Raising a lower bound with T1 and T2 operators, a few at a time: one B=N bond of the molecule B=NN with its B–N2–N3 angle at 145°

The molecule BH₃N₂ (SMILES B=NN, with its heavy atoms numbered from the left), with its B–N2–N3 angle set to 145°. Bond lengths in Å: B–N2 1.24. We keep 4 electrons in 4 localized RHF/cc-pVDZ orbitals, and freeze the other 18. Filled in the mean field: 1 = σ(B–N2), 2 = π(B–N2). Empty: 3 = π*(B–N2), 4 = σ*(B–N2).

Let a_p and b_p remove an up and a down electron from orbital p, and E_pq = a_p†a_q + b_p†b_q. Then H = Σ h_pq E_pq + ½ Σ (pq|rs) (E_pq E_rs − δ_qr E_ps) is defined by these rounded integrals, with h_pq = h_qp and (pq|rs) = (qp|rs) = (rs|pq). Any others are set to zero. That can drop small repulsion integrals, apart from their mean field, which we add to h. With that and the rounding, this H is only a model of the active space. Energies are in millihartree.
h11 = −2878, h22 = −2049, h33 = −1458, h44 = −1249, h14 = 293, h23 = 267
(11|11) = 779, (11|22) = 584, (11|33) = 492, (11|44) = 655, (22|22) = 544, (22|33) = 452, (22|44) = 516, (33|33) = 465, (33|44) = 477, (44|44) = 600
(12|12) = 93, (13|13) = 27, (14|14) = 128, (23|23) = 117, (24|24) = 33, (34|34) = 45
(11|14) = −123, (11|23) = −91, (22|14) = −90, (22|23) = −104, (33|14) = −23, (33|23) = −13, (44|14) = −82, (44|23) = −51
(12|13) = −19, (12|24) = −10, (12|34) = 55, (13|24) = 27, (14|23) = 93, (24|34) = 4

E₀ is the lowest energy of this finite-basis H for N↑ = 2 up and N↓ = 2 down electrons. Write u_p = a_p†a_p and d_p = b_p†b_p for the occupations. ⟨H⟩ is linear in the moments, the expectation values of normal-ordered products, which make up the reduced density matrices (RDMs). As H is real, we can take the state to be real, so that a product and its adjoint have the same moment. We also average every state over exchanging up and down, so that ⟨d1⟩ = ⟨u1⟩ and so on. Minimizing ⟨H⟩ over all values of the moments that meet a chosen set of necessary conditions is a semidefinite program, and gives a lower bound (the variational 2-RDM method, or bootstrap).

The N-representability conditions that we impose are:
- Sum rules: ⟨(N↑ − 2)X⟩ = ⟨(N↓ − 2)X⟩ = 0, where X is 1, a_p†a_q or b_p†b_q.
- The square O†O has ⟨O†O⟩ ≥ 0 for every real combination O of the operators in a chosen basis, so that their moment matrix ⟨A†B⟩ is positive semidefinite. It has a block for each way of changing N↑ and N↓, up to exchanging them: a†a (with b†b and 1), a†b, aa, ba, a†a†, a†b†, a and a†. Complete blocks give the P (pair), Q (hole pair) and G (particle–hole) conditions.

For a cubic operator O, the three-body terms cancel in the anticommutator {O†, O} = O†O + OO†, which we take as its square. So ⟨{O†, O}⟩ ≥ 0 is one more condition on the same moments (Erdahl). Cubic operators in the basis get blocks of their own, with entries ⟨{A†, B}⟩. The blocks are a†aa (with b†ba) and b†aa, which if complete give the T2 condition, and aaa and baa, which give T1.

This H is small enough to diagonalize, so we do that first. To make a trial state, we take the main kets of the exact lowest state, and optimize and round their amplitudes. This trial state, which we don't normalize, gives an upper bound. In its kets, pq creates the singlet pair a_p†b_q† + a_q†b_p†, and pp creates a_p†b_p†.
ψ = 1000|11 22⟩ − 131|11 33⟩ − 41|22 44⟩ + 29|11 23⟩ − 24|14 23⟩ + 19|12 34⟩ − 16|11 44⟩ − 11|22 33⟩ + 8|33 44⟩ + 7|14 33⟩
Its energy is U ≈ −6414.734, and its correlation energy, counted from its first ket, is 34. The orbitals hold 1.99, 1.96, 0.04 and 0.01 electrons. By the gap we mean U minus the lower bound, and by a gain or loss a rise or fall of the lower bound. We also use E₀ to judge our progress and decide when to stop.

We start with every linear and quadratic operator in the basis. The bound is then −6415.463.

At each step we look for single operators or small groups that would rule out the current minimizer, and shortlist them, mainly by cheap estimates that use ψ. We try each candidate by solving again, and keep the one that raises the bound most per operator. Those that we show or work through are picked afterwards: the winner, and a sample that favours large gains and violations. Choices are made before rounding, and ties or very near ties are broken arbitrarily. Gains, losses and computed bounds follow from the rounded gaps, so a very small gain or loss shows as zero. Moments, matrix entries, weights and other diagnostics are each rounded from unrounded values, so they can disagree in the last digits, or show as zero when small. Numbers are computed in floating point unless they are called proved. Proved bounds are rounded outwards, and the windows between them come from the printed numbers, as do percentages. By the minimizer we mean the optimal moments, taken near their analytic centre if they aren't unique.

In tables, O combines the new operators, and perhaps some already in the basis, so that its square has a negative average at the minimizer.

Step 1. The gap is 0.729. We try 22 candidates, and show 8.
add | O | ⟨{O†, O}⟩ | in ψ | gain
a3†a4a1, b1†b2a1, b3†b4a1 | a3†a4a1 − 0.5 b3†b4a1 + 0.2 b1†b2a1 | −0.0011 | 0.00030 | 0.133
b1†a3a1, b2†a4a1, b2†a3a2 | b2†a3a2 + 0.6 b1†a3a1 − 0.5 b2†a4a1 | −0.0014 | 0.00002 | 0.186
b1†a3a1, b2†a3a2 | b2†a3a2 + 0.5 b1†a3a1 | −0.00088 | 0.000024 | 0.084
b1†a3a2, b2†a4a2 | b1†a3a2 − 0.3 b2†a4a2 | −0.00048 | 0.000087 | 0.097
b3†a4a1, b3†a3a2, b4†a4a2 | b3†a4a1 − 0.6 b3†a3a2 − 0.6 b4†a4a2 | −0.0015 | 0.00003 | 0.216
b4a3a1, b3a4a1, b3a3a2 | b3a3a2 + 0.6 b4a3a1 − 0.6 b3a4a1 | −0.0015 | 0.00003 | 0.216
b2a4a1, b1a4a2 | b2a4a1 − 0.5 b1a4a2 | −0.00088 | 0.000024 | 0.084
b3a3a2 | b3a3a2 | −0.00026 | 0.00037 | 0.022
We keep b3†a4a1, b3†a3a2 and b4†a4a2.

The dual solution is a certificate: it writes ⟨H⟩ as the bound plus nonnegative terms, such as weighted squares. A term's slack is its value in ψ, so the slacks add up to the gap and show where the bound, or ψ, falls short. In a tight certificate, an operator's square can therefore have a large weight only if the operator nearly annihilates ψ. A certificate's split into squares isn't unique, so squares that we quote in different places can come from different splits.

Step 2. The gap is 0.513. We try 23 candidates, and show 9.
Slack in each block or other part of the certificate, leaving out any that rounds to zero: a†a 0.42, a†b 0.01, ba 0.01, a†b† 0.05, b†aa 0.02.
Terms with most slack, taking at most one from each block: the square of a1†a4 + b1†b4 + 0.91 a2†a3 + 0.91 b2†b3 + … with weight 223 has 0.17.
(a) For A = b1†a2a1 and B = b4†a4a2,
⟨{A†, A}⟩ = ⟨u1⟩ + ⟨u1u2⟩ − ⟨u1d1⟩ − ⟨u1d2⟩ = 0.00074
⟨{A†, B}⟩ = ⟨a1†b4†b1a4⟩ = 0.00216, ⟨{B†, B}⟩ = ⟨u4⟩ + ⟨u2u4⟩ − ⟨u2d4⟩ − ⟨u4d4⟩ = 0.0039
So O = A − 0.5B has ⟨{O†, O}⟩ = −0.00045, against 0.000024 in ψ.
Adding b1†a2a1 gains 0.124.
(b) The minimizer has ⟨u3⟩ = 0.0212 (0.0205 in ψ) and ⟨u4⟩ = 0.00499 (0.00471 in ψ). For A = b1a4a3 and B = b4a3a1,
⟨{A†, A}⟩ = 1 − ⟨u1⟩ − ⟨u3⟩ − ⟨u4⟩ + ⟨u1d3⟩ + ⟨u1d4⟩ + ⟨u3u4⟩ = 0.00074
⟨{A†, B}⟩ = −⟨a1†b4†b1a4⟩ = −0.00216, ⟨{B†, B}⟩ = 1 − ⟨u1⟩ − ⟨u3⟩ − ⟨u4⟩ + ⟨u1u3⟩ + ⟨u1d4⟩ + ⟨u3d4⟩ = 0.0039
So O = A + 0.5B has ⟨{O†, O}⟩ = −0.00045, against 0.000024 in ψ.
Adding b4a3a1 and b1a4a3 gains 0.082, though neither helps alone.
Gains from other candidates: b1†a3a1 → 0.007; b1†a4a2, b2†a4a1 and b4†a4a3 → 0.115; b1†a4a3 → 0.041; b2†a3a1, b3†a4a2 and b3†a4a3 → 0.061; b2†a4a1 → 0.010; b3a2a1, b3a3a1 and b4a3a2 → 0.026; b3a4a1 and b1a4a3 → 0.050.
We keep b1†a2a1, which takes two electrons from σ(B–N2) and π(B–N2) and puts one into σ(B–N2). The new certificate has b1†a2a1 in the square of b1†a2a1 − 0.5 b4†a4a2 + 0.23 b3†a3a2 + 0.03 b3†a4a1, with weight 446.

Step 3. The gap is 0.389. We try 23 candidates, and show 10.
(a) The minimizer has ⟨u4⟩ = 0.00493 (0.00471 in ψ) and ⟨u2d4⟩ = 0.00234 (0.00255 in ψ). For A = b4a2a1 and B = b1a4a2,
⟨{A†, A}⟩ = 1 − ⟨u1⟩ − ⟨u2⟩ − ⟨u4⟩ + ⟨u1u2⟩ + ⟨u1d4⟩ + ⟨u2d4⟩ = 0.00108
⟨{A†, B}⟩ = −⟨a1†b4†b1a4⟩ = −0.00221, ⟨{B†, B}⟩ = 1 − ⟨u1⟩ − ⟨u2⟩ − ⟨u4⟩ + ⟨u1d2⟩ + ⟨u1d4⟩ + ⟨u2u4⟩ = 0.00383
So O = A + 0.6B has ⟨{O†, O}⟩ = −0.00019, against 0.000014 in ψ.
Adding b4a2a1 and b1a4a2 gains 0.019, though neither helps alone.
(b) The minimizer has ⟨u1d3⟩ = 0.01880 (0.01850 in ψ) and ⟨u3d4⟩ = 0.00248 (0.00226 in ψ). For A = b3†a4a1, B = b4†a4a2 and C = b1†a4a3,
⟨{A†, A}⟩ = ⟨u3⟩ + ⟨u1u4⟩ − ⟨u1d3⟩ − ⟨u3d4⟩ = 0.000380
⟨{A†, B}⟩ = −⟨a1†b4†b3a2⟩ = 0.00120, ⟨{B†, B}⟩ = ⟨u4⟩ + ⟨u2u4⟩ − ⟨u2d4⟩ − ⟨u4d4⟩ = 0.00379
⟨{A†, C}⟩ = −⟨a1†b1†b3a3⟩ = 0.0075, ⟨{B†, C}⟩ = −⟨a1†b2†b3a4⟩ = 0.044, ⟨{C†, C}⟩ = ⟨u1⟩ − ⟨u1d3⟩ − ⟨u1d4⟩ + ⟨u3u4⟩ = 0.97
So O = A − 0.45B + 0.01C has ⟨{O†, O}⟩ = −0.000082, against 0.000025 in ψ.
Adding b1†a4a3 gains 0.043.
Gains from other candidates: b1†a4a2 → 0.033; b2†a2a1, b2†a3a1 and b3†a4a2 → 0.028; b2†a2a1, b3†a4a2 and b3†a4a3 → 0.026; b2†a4a1 → 0.012; b3†a3a1, b3†a4a2 and b3†a4a3 → 0.014; b4†a3a1 → 0.009; b1a2a1, b4a3a1 and b3a3a2 → 0.035; b3a3a1, b2a4a2 and b2a4a3 → 0.028.
We keep b1†a4a3, which takes two electrons from π*(B–N2) and σ*(B–N2) and puts one into σ(B–N2).

Step 4. The gap is 0.346. We try 23 candidates, and show 7.
Slack by part: a†a 0.279, a†b 0.036, ba 0.009, a†b† 0.005, b†aa 0.017.
Terms with most slack: the square of a2†a3 + b2†b3 + 0.99 a1†a4 + 0.99 b1†b4 + … with weight 190 has 0.17.
The minimizer has ⟨u3⟩ = 0.0209 (0.0205 in ψ) and ⟨u4⟩ = 0.00494 (0.00471 in ψ). For A = b4a3a2, B = b2a4a3 and C = b2a4a2,
⟨{A†, A}⟩ = 1 − ⟨u2⟩ − ⟨u3⟩ − ⟨u4⟩ + ⟨u2u3⟩ + ⟨u2d4⟩ + ⟨u3d4⟩ = 0.0006
⟨{A†, B}⟩ = −⟨a2†b4†b2a4⟩ = 0.00109, ⟨{B†, B}⟩ = 1 − ⟨u2⟩ − ⟨u3⟩ − ⟨u4⟩ + ⟨u2d3⟩ + ⟨u2d4⟩ + ⟨u3u4⟩ = 0.0016
⟨{A†, C}⟩ = ⟨a2†b4†b3a4⟩ = 0.0002, ⟨{B†, C}⟩ = −⟨a2†a3⟩ + ⟨d2a2†a3⟩ + ⟨u4a2†a3⟩ = 0.0044, ⟨{C†, C}⟩ = 1 − 2⟨u2⟩ − ⟨u4⟩ + ⟨u2u4⟩ + ⟨u2d2⟩ + ⟨u2d4⟩ = 0.019
So O = A − B + 0.2C has ⟨{O†, O}⟩ = −0.00090, against 0.00011 in ψ.
Adding b4a3a2, b2a4a2 and b2a4a3 gains 0.060, though none of them helps alone.
Other candidates:
add | O | ⟨{O†, O}⟩ | in ψ | gain
b2†a2a1, b2†a3a1, b4†a4a1 | b2†a2a1 − b4†a4a1 + 0.2 b2†a3a1 | −0.00092 | 0.00011 | 0.060
b2†a2a1, b3†a4a2, b3†a4a3 | b2†a2a1 + b3†a4a3 − 0.5 b3†a4a2 | −0.00069 | 0.00060 | 0.025
b4†a3a1 | b3†a3a2 − 0.14 b4†a3a1 + 0.014 b1†a4a3 | −0.000041 | 0.000017 | 0.026
b4a2a1, b2a4a1 | b2a4a1 + 0.7 b4a2a1 | −0.00043 | 0.000033 | 0.033
b4a2a1, b1a4a2 | b4a2a1 + 0.6 b1a4a2 | −0.00014 | 0.000014 | 0.012
b2a3a1, b2a4a2, b2a4a3 | b2a4a3 − 0.8 b2a3a1 − 0.5 b2a4a2 | −0.00077 | 0.00060 | 0.020
We keep b4†a3a1, which takes two electrons from σ(B–N2) and π*(B–N2) and puts one into σ*(B–N2). Since b4†a3a1 takes an electron from the nearly empty π*(B–N2), and its adjoint puts an electron into the nearly full σ(B–N2), both nearly annihilate ψ, and its square averages to only 0.019 there. The new certificate has b4†a3a1 in the square of b3†a3a2 + 0.67 b1†a2a1 − 0.4 b4†a4a2 − 0.14 b4†a3a1 + …, with weight 493, and its cross terms with b4†a3a1 supply 137 of the coefficient 220 of ⟨a1†b3†b4a2⟩ in ⟨H⟩.

Step 5. The gap is 0.320. We try 20 candidates, and show 11.
(a) The minimizer has ⟨d2a2†a3⟩ = 0.0291 (0.0282 in ψ; coefficient −416 in ⟨H⟩, counting every term with this moment). For A = b2†a2a1, B = b4†a4a1, C = b2†a4a2 and D = b2†a3a1,
⟨{A†, A}⟩ = ⟨u2⟩ + ⟨u1u2⟩ − ⟨u1d2⟩ − ⟨u2d2⟩ = 0.00169
⟨{A†, B}⟩ = −⟨a2†b4†b2a4⟩ = 0.00100, ⟨{B†, B}⟩ = ⟨u4⟩ + ⟨u1u4⟩ − ⟨u1d4⟩ − ⟨u4d4⟩ = 0.0006
⟨{A†, C}⟩ = −⟨u2a1†a4⟩ + ⟨d2a1†a4⟩ = 0.00035, ⟨{B†, C}⟩ = −⟨a1†b2†b4a2⟩ = −0.0004, ⟨{C†, C}⟩ = ⟨u2⟩ + ⟨u2u4⟩ − ⟨u2d2⟩ − ⟨u2d4⟩ = 0.0045
⟨{A†, D}⟩ = ⟨u1a2†a3⟩ − ⟨d2a2†a3⟩ = −0.0044, ⟨{B†, D}⟩ = −⟨a2†b4†b3a4⟩ = −0.0002, ⟨{C†, D}⟩ = ⟨a1†a3†a4a2⟩ = −0.0075, ⟨{D†, D}⟩ = ⟨u2⟩ + ⟨u1u3⟩ − ⟨u1d2⟩ − ⟨u2d3⟩ = 0.0186
So O = A − 0.6B + 0.5C + 0.4D has ⟨{O†, O}⟩ = −0.0010, against 0.00013 in ψ.
Adding b2†a2a1, b2†a3a1, b2†a4a2 and b4†a4a1 gains 0.073.
(b) The minimizer has ⟨u4⟩ = 0.00495 (0.00471 in ψ). For A = b2a4a1 and B = b4a2a1,
⟨{A†, A}⟩ = 1 − ⟨u1⟩ − ⟨u2⟩ − ⟨u4⟩ + ⟨u1u4⟩ + ⟨u1d2⟩ + ⟨u2d4⟩ = 0.00063
⟨{A†, B}⟩ = ⟨a2†b4†b2a4⟩ = −0.00100, ⟨{B†, B}⟩ = 1 − ⟨u1⟩ − ⟨u2⟩ − ⟨u4⟩ + ⟨u1u2⟩ + ⟨u1d4⟩ + ⟨u2d4⟩ = 0.00118
So O = A + 0.8B has ⟨{O†, O}⟩ = −0.00021, against 0.000031 in ψ.
Adding b4a2a1 and b2a4a1 gains 0.015, though neither helps alone.
Gains from other candidates: a4†a3a2, b1†b2a3, b4†b2a3 and b4†b3a3 → 0.003; b1†a4a2 → 0.017; b2†a2a1, b2†a3a1 and b2†a4a2 → 0.015; b4†a2a1 → 0.010; b4†a4a3 → 0.012; b4a2a1, b2a4a1 and b3a4a1 → 0.018; b4a2a1 and b1a4a2 → 0.007; b2a3a1, b4a3a2, b2a4a2 and b2a4a3 → 0.073; b4a3a2, b2a4a2 and b2a4a3 → 0.043.
We keep b2†a2a1, b2†a3a1, b2†a4a2 and b4†a4a1. Since b2†a3a1 takes an electron from the nearly empty π*(B–N2), and its adjoint puts an electron into the nearly full σ(B–N2), both nearly annihilate ψ, and its square averages to only 0.018 there. The new certificate has b2†a3a1 in the square of b4†a4a1 − 0.97 b2†a2a1 − 0.28 b2†a3a1 − 0.22 b2†a4a2, with weight 161, and its cross terms with b2†a3a1 supply −88 of the coefficient −416 of ⟨d2a2†a3⟩ in ⟨H⟩.

Step 6. The gap is 0.247. We try 23 candidates, and show 6.
The minimizer has ⟨d2a2†a3⟩ = 0.0289 (0.0282 in ψ; coefficient −416 in ⟨H⟩). For A = b4†a4a1, B = b1†a3a2, C = b2†a2a1 and D = b2†a3a1,
⟨{A†, A}⟩ = ⟨u4⟩ + ⟨u1u4⟩ − ⟨u1d4⟩ − ⟨u4d4⟩ = 0.00074
⟨{A†, B}⟩ = 0, ⟨{B†, B}⟩ = ⟨u1⟩ − ⟨u1d2⟩ − ⟨u1d3⟩ + ⟨u2u3⟩ = 0.00038
⟨{A†, C}⟩ = −⟨a2†b4†b2a4⟩ = 0.000925, ⟨{B†, C}⟩ = ⟨a1†b1†b3a2⟩ = 0.000229, ⟨{C†, C}⟩ = ⟨u2⟩ + ⟨u1u2⟩ − ⟨u1d2⟩ − ⟨u2d2⟩ = 0.00194
⟨{A†, D}⟩ = −⟨a2†b4†b3a4⟩ = −0.00019, ⟨{B†, D}⟩ = −⟨a1†b1†b2a2⟩ = −0.00211, ⟨{C†, D}⟩ = ⟨u1a2†a3⟩ − ⟨d2a2†a3⟩ = −0.00388, ⟨{D†, D}⟩ = ⟨u2⟩ + ⟨u1u3⟩ − ⟨u1d2⟩ − ⟨u2d3⟩ = 0.0185
So O = A − 0.9B − 0.9C − 0.3D has ⟨{O†, O}⟩ = −0.00013, against 0.000022 in ψ.
Adding b1†a3a2 gains 0.001.
Other candidates:
add | O | ⟨{O†, O}⟩ | in ψ | gain
b1†a4a1 | b4†a4a1 − 0.9 b2†a2a1 + 0.8 b1†a4a1 − 0.3 b2†a3a1 | −0.000086 | 0.000019 | 0.002
b1†a4a1, b3†a2a1, b3†a4a2 | b1†a4a1 − 0.8 b2†a2a1 + 0.5 b2†a4a2 + 0.3 b3†a4a2 − 0.02 b3†a2a1 | −0.00026 | 0.000079 | 0.016
b1†a3a2, b3†a2a1, b3†a4a2 | b1†a3a2 + 0.7 b2†a2a1 − 0.5 b2†a4a2 − 0.3 b3†a4a2 + 0.01 b3†a2a1 | −0.00021 | 0.000095 | 0.012
b1†a4a2 | b1†a2a1 − 0.7 b3†a4a1 + 0.7 b3†a3a2 + 0.06 b1†a4a2 | −0.000045 | 0.0000084 | 0.020
b3†a2a1, b3†a4a2 | b2†a4a2 + 0.96 b2†a3a1 − 0.8 b2†a2a1 + 0.4 b3†a4a2 − 0.1 b3†a2a1 | −0.00033 | 0.00015 | 0.011
We keep b1†a4a2, which takes two electrons from π(B–N2) and σ*(B–N2) and puts one into σ(B–N2). The new certificate has b1†a4a2 in the square of b3†a4a1 − 0.78 b1†a2a1 − 0.56 b4†a4a2 − 0.08 b1†a4a2 + …, with weight 360.

Step 7. The gap is 0.227. We try 23 candidates, and show 6.
Slack by part: a†a 0.196, a†b 0.003, ba 0.014, a†b† 0.010, b†aa 0.004.
add | O | ⟨{O†, O}⟩ | in ψ | gain
b1†a3a1 | b3†a3a2 − 0.9 b4†a4a2 + 0.5 b1†a3a1 − 0.5 b4†a3a1 + 0.1 b1†a4a2 + 0.04 b1†a4a3 | −0.00011 | 0.000030 | 0.022
b2†a3a2 | b3†a3a2 − 0.6 b2†a3a2 − 0.15 b4†a3a1 + 0.1 b1†a4a2 + 0.02 b1†a4a3 | −0.000089 | 0.000032 | 0.008
b3†a2a1 | b4†a4a1 − 0.8 b2†a2a1 − 0.025 b3†a2a1 | −0.000054 | 0.0000032 | 0.003
b4†a2a1 | (no short one found with round coefficients and a sizeable violation) | – | – | 0.025
b2a4a1, b3a4a1, b1a4a2 | b2a4a1 − 0.4 b1a4a2 − 0.2 b3a4a1 | −0.000058 | 0.000021 | 0.004
b2a4a1, b1a4a2 | b2a4a1 − 0.4 b1a4a2 | −0.000040 | 0.000014 | 0.002
We keep b4†a2a1, which takes two electrons from σ(B–N2) and π(B–N2) and puts one into σ*(B–N2). The new certificate has b4†a2a1 in the square of b4†a4a2 + 0.49 b4†a3a1 + 0.43 b1†a2a1 − 0.012 b4†a2a1 + …, with weight 641.

Step 8. The gap is 0.202. We try 15 candidates, and show 6.
Terms with most slack: the square of a1†a4 + b1†b4 + 0.77 a2†a3 + 0.77 b2†b3 + … with weight 259 has 0.15.
For A = b3†a4a3, B = b2†a3a1, C = b3†a2a1 and D = b2†a4a3,
⟨{A†, A}⟩ = ⟨u3⟩ + ⟨u3u4⟩ − ⟨u3d3⟩ − ⟨u3d4⟩ = 0.001966
⟨{A†, B}⟩ = ⟨a1†b3†b2a4⟩ = 0.004186, ⟨{B†, B}⟩ = ⟨u2⟩ + ⟨u1u3⟩ − ⟨u1d2⟩ − ⟨u2d3⟩ = 0.01855
⟨{A†, C}⟩ = ⟨a1†a2†a4a3⟩ = 0.02442, ⟨{B†, C}⟩ = −⟨a2†b2†b3a3⟩ = 0.12830, ⟨{C†, C}⟩ = ⟨u3⟩ + ⟨u1u2⟩ − ⟨u1d3⟩ − ⟨u2d3⟩ = 0.974
⟨{A†, D}⟩ = ⟨a2†a3⟩ − ⟨d3a2†a3⟩ − ⟨d4a2†a3⟩ = 0.02926, ⟨{B†, D}⟩ = −⟨u3a1†a4⟩ + ⟨d2a1†a4⟩ = 0.0006, ⟨{C†, D}⟩ = 0, ⟨{D†, D}⟩ = ⟨u2⟩ − ⟨u2d3⟩ − ⟨u2d4⟩ + ⟨u3u4⟩ = 0.974
So O = A − 0.56B + 0.05C − 0.03D has ⟨{O†, O}⟩ = −0.000072, against 0.000017 in ψ.
Adding b2†a4a3, b3†a2a1 and b3†a4a3 gains 0.043, and separately they gain 0.001, 0.004 and 0.000.
Gains from other candidates: b1†a3a1 → 0.006; b2†a4a1 → 0.004; b2†a4a3 → 0.001; b4†a3a2 → 0.001; b4†a4a3 → 0.002.
We keep b2†a4a3, b3†a2a1 and b3†a4a3. The new certificate has b2†a4a3 in the square of b2†a3a1 − 0.99 b3†a4a3 + 0.42 b2†a4a2 + 0.04 b2†a4a3 + …, with weight 297, and its cross terms with b2†a4a3 supply −23 of the coefficient −92 of ⟨u3a1†a4⟩ in ⟨H⟩.

Step 9. The gap is 0.159. We try 18 candidates, and show 4.
add | O | ⟨{O†, O}⟩ | in ψ | gain
b1†a3a1 | b1†a3a1 + 0.8 b1†a2a1 + 0.6 b3†a3a2 + 0.4 b1†a4a2 − 0.03 b4†a2a1 | −0.00015 | 0.000041 | 0.007
b1†a3a2 | b1†a3a2 + b4†a4a1 − 0.74 b2†a2a1 + 0.43 b2†a3a1 − 0.07 b3†a2a1 | −0.000077 | 0.000017 | 0.010
b2†a3a2 | b2†a3a2 − 0.7 b3†a3a2 − 0.6 b1†a2a1 − 0.18 b1†a4a2 + 0.01 b4†a2a1 | −0.000067 | 0.000020 | 0.003
b4†a3a2 | b4†a3a2 + 0.5 b2†a2a1 − 0.5 b3†a4a3 + 0.2 b2†a3a1 + 0.02 b2†a4a3 | −0.000051 | 0.000016 | 0.005
We keep b1†a3a2, which takes two electrons from π(B–N2) and π*(B–N2) and puts one into σ(B–N2). The new certificate has b1†a3a2 in the square of b1†a3a2 + 0.67 b3†a4a3 − 0.27 b2†a3a1 + 0.017 b3†a2a1 + …, with weight 470, and its cross terms with b1†a3a2 supply 16 of the coefficient 54 of ⟨a1†b1†b3a3⟩ in ⟨H⟩.

Step 10. The gap is 0.149. We try 15 candidates, and show 4.
Slack by part: a†a 0.102, a†b 0.006, ba 0.022, a†b† 0.013, b†aa 0.006.
add | O | ⟨{O†, O}⟩ | in ψ | gain
b1†a3a1 | b1†a3a1 + 0.9 b1†a2a1 + 0.7 b3†a3a2 + 0.4 b1†a4a2 − 0.03 b4†a2a1 | −0.00017 | 0.000033 | 0.008
b1†a4a1 | (no short one found with round coefficients and a sizeable violation) | – | – | 0.011
b2†a3a2 | b2†a3a2 − 0.4 b1†a2a1 − 0.17 b1†a4a2 − 0.1 b4†a3a1 + 0.015 b4†a2a1 | −0.000055 | 0.000016 | 0.006
b4†a3a2 | b4†a3a2 − 0.8 b1†a3a2 − 0.5 b3†a4a3 + 0.5 b4†a4a1 + 0.02 b2†a4a3 | −0.00013 | 0.000012 | 0.005
We keep b1†a4a1, which takes two electrons from σ(B–N2) and σ*(B–N2) and puts one into σ(B–N2).

Step 11. The gap is 0.138. We try 11 candidates, and show 4.
Terms with most slack: the square of a1†a4 + b1†b4 + 0.24 a2†a3 + 0.24 b2†b3 + … with weight 634 has 0.089; the square of a1†b2† + a2†b1† − 0.1 a1†b3† − 0.1 a3†b1† + … with weight 252 has 0.021.
add | O | ⟨{O†, O}⟩ | in ψ | gain
b1†a3a1 | b1†a3a1 + 0.8 b1†a2a1 + 0.5 b3†a3a2 + 0.4 b1†a4a2 − 0.03 b4†a2a1 | −0.000078 | 0.000034 | 0.005
b2†a3a2 | b2†a3a2 − 0.9 b4†a4a2 − 0.3 b4†a3a1 − 0.2 b1†a4a2 + 0.02 b1†a4a3 + 0.02 b4†a2a1 | −0.000087 | 0.0000026 | 0.003
b4†a3a2 | b4†a3a2 + 0.9 b1†a4a1 − 0.8 b3†a4a3 + 0.4 b4†a4a1 + 0.03 b2†a4a3 | −0.00011 | 0.000020 | 0.004
b4†a4a3 | b4†a4a2 − 0.4 b4†a4a3 + 0.36 b4†a3a1 − 0.03 b1†a4a3 | −0.000037 | 0.0000091 | 0.005
We keep b1†a3a1, which takes two electrons from σ(B–N2) and π*(B–N2) and puts one into σ(B–N2). The new certificate has b1†a3a1 in the square of b1†a3a1 − 0.76 b4†a4a2 + 0.48 b3†a3a2 + 0.23 b1†a2a1 + …, with weight 150, and its cross terms with b1†a3a1 supply −70 of the coefficient −364 of ⟨d1a2†a3⟩ in ⟨H⟩.

Step 12. The gap is 0.133. We try 10 candidates, and show 5.
Gains from some candidates: b2†a4a1 → 0.002; b4†a3a2 → 0.004; b2†a3a2 → 0.004; b3†a3a1 → 0.003; b3†a4a2 → 0.003.
A larger group can help where its members can't. So when progress is slow, we may also add many of a block's operators at once, and repeatedly drop those that the certificate needs least. Of the groups along the way that are small enough for one step (never over 14) and keep over 15% of the gain that the pruning starts with, we take the one that gains most per operator. Blocks that are hardly violated or lack fewer than four operators are left out. A dash means that the operators added gain too little to be worth pruning, or that pruning left no such group. In block a†aa the pruning starts from only 64 of the missing operators.
block | lowest eigenvalue if complete | missing operators | gain from all | group left by pruning | its gain | per operator
a†aa | −0.00016 | 88 | 0.125 | – | – | –
b†aa | −0.000054 | 6 | 0.011 | b2†a3a2, b4†a3a2, b4†a4a3 | 0.009 | 0.0030
baa | −0.000054 | 24 | 0.011 | b1a2a1, b4a2a1, b1a3a1, b2a4a1, b1a4a2, b1a4a3, b4a4a3 | 0.005 | 0.0007
We keep b4†a3a2, which takes two electrons from π(B–N2) and π*(B–N2) and puts one into σ*(B–N2).

Step 13. The gap is 0.129. We try 7 candidates, and show 1.
add | O | ⟨{O†, O}⟩ | in ψ | gain
b2†a3a2 | (no short one found with round coefficients and a sizeable violation) | – | – | 0.002
We keep b2†a3a2, which takes two electrons from π(B–N2) and π*(B–N2) and puts one into π(B–N2).

Step 14. The gap is 0.127. We try 4 candidates, and show 1.
add | O | ⟨{O†, O}⟩ | in ψ | gain
b4†a4a3 | (no short one found with round coefficients and a sizeable violation) | – | – | 0.003
We keep b4†a4a3, which takes two electrons from π*(B–N2) and σ*(B–N2) and puts one into σ*(B–N2).

At step 13 we also tried adding many operators at once and pruning them, but got no better small group. With 21 operators added, the bound is −6414.858 and the gap is 0.124. We stop here, after trying two more steps and undoing them, because they gain little per operator. The first one's best candidate, b3†a4a2, would gain only 0.001. Adding many operators at once and pruning them gives no better small group.

Gains from completing one block: a†aa → 0.116; b†aa → 0.002; aaa → 0.000; baa → 0.002.
Completing every cubic block would leave a gap of 0.008.

Call an orbital full if it holds over 1.5 electrons in ψ, empty if under 0.5, and otherwise half-full. This is what the bound loses when a whole class of operators is taken out of the basis, leaving aside the constant and any linear operators:
takes electrons from | puts them into | operators | loss
full, full | full | 2 | 0.010
empty, full | full | 7 | 0.078
empty, empty | full | 2 | 0.042
full, full | empty | 2 | 0.009
empty, full | empty | 6 | 0.019
empty, empty | empty | 2 | 0.036

A cheaper search takes the candidate with the highest score per operator at each step, without trying the others. Let −v be the lowest eigenvalue that the candidate's block would have at the minimizer, and s the average in ψ of that eigenvector's square. From the same start, each score picks up to 15 operators, and stops sooner if it finds no candidate that fits. These are its picks, and the gap after each:
By the violation v: b1†a3a1 and b2†a3a2 → 0.645; b2†a4a1 → 0.543; b4†a4a3 → 0.409; b1†a4a1, b3†a3a1, b3†a4a2 and b3†a4a3 → 0.329; b1†a3a2 → 0.283; b2†a4a3 and b3†a2a1 → 0.221; b4†a3a2 → 0.201; b2†a2a1 → 0.167; b4†a4a1 → 0.142; b2†a3a1 → 0.137.
By the relative violation v/(v + s): b1†a3a1 and b2†a3a2 → 0.645; b2†a4a1 → 0.543; b4†a4a3 → 0.409; b4†a3a1 → 0.385; b4†a2a1 → 0.342; b1†a4a2 → 0.301; b1†a2a1 → 0.288; b3†a3a2 → 0.263; b4†a4a2 → 0.240; b3†a4a1 → 0.239; b1†a4a3 → 0.238; b1†a4a1, b2†a4a3 and b3†a4a3 → 0.176.
By their product v²/(v + s): b1†a3a1 and b2†a3a2 → 0.645; b2†a4a1 → 0.543; b4†a4a3 → 0.409; b1†a4a1, b3†a3a1, b3†a4a2 and b3†a4a3 → 0.329; b1†a3a2 → 0.283; b2†a4a3 and b3†a2a1 → 0.221; b4†a3a2 → 0.201; b2†a2a1 → 0.167; b4†a4a1 → 0.142; b2†a3a1 → 0.137.
The search above left 0.159 after 15 operators.

The sum-of-squares certificate for the conditions that we chose, rounded to rational numbers and verified in exact arithmetic, proves E₀ ≥ −6414.858. These are some of its main squares:
weight | operator | slack
659 | b1†b4 + 0.85 a1†a4 + 0.25 b2†b3 + 0.2 a2†a3 + … | 0.081
763 | b4†a4a2 − 0.6 b1†a2a1 + 0.25 b1†a3a1 + 0.22 b3†a3a2 + … | 0.001
605 | b4†a4a1 + 0.83 b4†a3a2 − 0.41 b2†a2a1 + 0.16 b1†a3a2 + … | 0.001
402 | b3†a4a3 + 0.99 b1†a3a2 − 0.62 b1†a4a1 − 0.21 b2†a4a2 + … | 0.005
341 | b2†a3a2 − 0.59 b4†a4a3 − 0.36 b1†a4a2 − 0.31 b1†a3a1 + … | 0.001
126 | b1†a2a1 − 0.96 b3†a3a2 + 0.82 b3†a4a1 + 0.43 b4†a3a1 + … | 0.0005

With the trial state, we have proved −6414.858 ≤ E₀ ≤ −6414.734, a window of 0.124, or 0.36% of ψ's correlation energy. Our earlier diagonalization gave E₀ ≈ −6414.742, so the lower bound is off by 0.116 and the upper by 0.008.